A dilute three-dimensional Bose gas with a hard core and two repulsive steps

Spinless bosons fill space, with ħ = mass = 1 and a pair potential v(r) that is infinite for r < 0.2, 25 up to r = 0.4, 16 up to r = 1 and 0 beyond. We bound the ground-state energy per particle, e, in the thermodynamic limit, at the densities n = 0.0002, n = 5×10⁻⁷, n = 2×10⁻¹⁰ and n = 5×10⁻¹⁶.

Bounds on e are rounded outwards (lower ones down, upper ones up), and the gaps between them come from the printed numbers. Each k² is rounded down.

Solve ∇²f = vf outwards, with sinh(κr)/r and cosh(κr)/r, κ = √v: κ = 5 gives f′/f = 4.065 at r = 0.4 and κ = 4 gives f′/f = 3.016 at r = 1. Matching 1 − a/r gives the scattering length a = 3.016/4.016 = 0.7510. Energies marked * are in units of the dilute limit, 2πna.

Dyson's lemma. If −∇²f + vf = k²f has f > 0 and f′ ≥ 0 up to R, then integrating along rays in the other particles' Voronoi cells gives H ≥ k²X/2, where X counts the particles with a neighbour within R. The others form a packing, so their share is at most √2/(nR³) (Hales), and e ≥ k²(1 − share)/2.

From above, take such an f with f′(b) just above 0, scaled to 1 from b on. Its product over pairs has e = (n/2)∫g(v − ½∇²ln f) (Jackson–Feenberg). The bracket is nonnegative, and as f ≤ 1 the pair distribution obeys g ≤ f²/(1 − h)², with h = n∫(1 − f²). So e ≤ e₂/(1 − h)², where e₂ = (n/2)∫(f′² + vf²).

Quantity | n = 0.0002 | n = 5×10⁻⁷ | n = 2×10⁻¹⁰ | n = 5×10⁻¹⁶
na³ | 0.0000847 | 2.12×10⁻⁷ | 8.47×10⁻¹¹ | 2.12×10⁻¹⁶
R | 24 | 180 | 2600 | 190000
k² | 0.000172 | 3.89×10⁻⁷ | 1.28×10⁻¹⁰ | 3.28×10⁻¹⁶
packed share | 0.5115 | 0.485 | 0.402 | 0.412
e* ≥ | 0.0445 | 0.0424 | 0.0405 | 0.0408
b | 8 | 60 | 800 | 60000
h | 0.025375 | 0.00343 | 0.000242 | 3.40×10⁻⁶
e₂* | 1.124575 | 1.01518 | 1.00113 | 1.0000
e* ≤ | 1.1839 | 1.0222 | 1.0017 | 1.0001

Cells (Lieb–Yngvason). In Neumann cells of side ℓ, keep a share η of the kinetic energy, with gap Δ = ηπ²/(2ℓ²), and turn the rest into UX, with U = (1 − η)k²/2. In the constant state |0⟩ of p particles, let q be the chance that a pair is within R, and q₀ ≤ 1 its value without walls. Then ⟨X⟩ ≥ x = p(q/q₀)(1 − (1 − q₀)^(p−1)), and counting pairs gives ⟨X²⟩/⟨X⟩ ≤ w = min(p, p(p − 1)q[2 + (p − 2)(4q₀ + (p − 3)q)]/x). Since X ≥ X|0⟩⟨0|X/⟨X⟩, the cell's energy Eₚ is at least the smaller root of E² − (Δ + Uw)E + ΔUx, and E₁ = 0. If Eₚ ≥ μp − c up to a p at which Eₚ ≥ μp, superadditivity extends that to all p, and e ≥ μ − c/(nℓ³). The tables show a few p, and their x, w and Eₚ* use unrounded inputs.

n = 0.0002: ℓ = 22, R = 9.1, k² = 0.00349 and η = 0.45 give Δ* = 4.86, U* = 1.02 and q = 0.1770. Take μ* = 0.2596.
p | 2 | 4 | 6
x | 0.3541 | 1.557 | 2.966
w | 2.000 | 4.000 | 6.000
Eₚ* | 0.2640 | 0.9667 | 1.559
Eₚ* − μ*p | −0.2552 | −0.0717 | 0.0014
The worst of all p ≤ 6 is p = 1, so e* ≥ 0.2596 − 0.2596/2.1296, which certifies 0.137.

n = 5×10⁻⁷: ℓ = 190, R = 56, k² = 0.0000131 and η = 0.31 give Δ* = 18.0, U* = 1.92 and q = 0.07514. Take μ* = 0.4874.
p | 2 | 3 | 8 | 13
x | 0.1503 | 0.4266 | 3.072 | 6.773
w | 2.000 | 2.567 | 8.000 | 13.00
Eₚ* | 0.2399 | 0.6607 | 3.554 | 6.389
Eₚ* − μ*p | −0.7349 | −0.8015 | −0.3452 | 0.0528
The worst of all p ≤ 13 is p = 3, so e* ≥ 0.4874 − 0.8015/3.4295, which certifies 0.253.

n = 2×10⁻¹⁰: ℓ = 3500, R = 560, k² = 1.28×10⁻⁸ and η = 0.18 give Δ* = 76.8, U* = 5.56 and q = 0.01423. Take μ* = 0.9600.
p | 2 | 4 | 9 | 17 | 24
x | 0.02847 | 0.1679 | 0.9654 | 3.411 | 6.538
w | 2.000 | 2.203 | 3.268 | 6.831 | 12.12
Eₚ* | 0.1385 | 0.8126 | 4.560 | 14.53 | 23.05
Eₚ* − μ*p | −1.7815 | −3.0274 | −4.08 | −1.79 | 0.01
The worst of all p ≤ 24 is p = 9, so e* ≥ 0.9600 − 4.08/8.575, which certifies 0.484.

n = 5×10⁻¹⁶: ℓ = 440000, R = 30000, k² = 8.34×10⁻¹⁴ and η = 0.063 give Δ* = 681, U* = 16.6 and q = 0.001228. Take μ* = 1.5428.
p | 2 | 21 | 43 | 101 | 158
x | 0.002456 | 0.5094 | 2.159 | 11.62 | 27.52
w | 2.000 | 2.553 | 4.348 | 15.41 | 36.01
Eₚ* | 0.038794 | 8.0318 | 33.854 | 171.39 | 326.22
Eₚ* − μ*p | −3.046806 | −24.367 | −32.4864 | 15.5672 | 82.4576
The worst of all p ≤ 158 is p = 43, so e* ≥ 1.5428 − 32.4864/42.592, which certifies 0.780.

Result | n = 0.0002 | n = 5×10⁻⁷ | n = 2×10⁻¹⁰ | n = 5×10⁻¹⁶
e* ≥, cells reoptimized for Temple's Ux(Δ − Uw)/(Δ − Ux) | 0.105 | 0.228 | 0.463 | 0.777
best gap/upper bound | 88% | 75% | 52% | 22%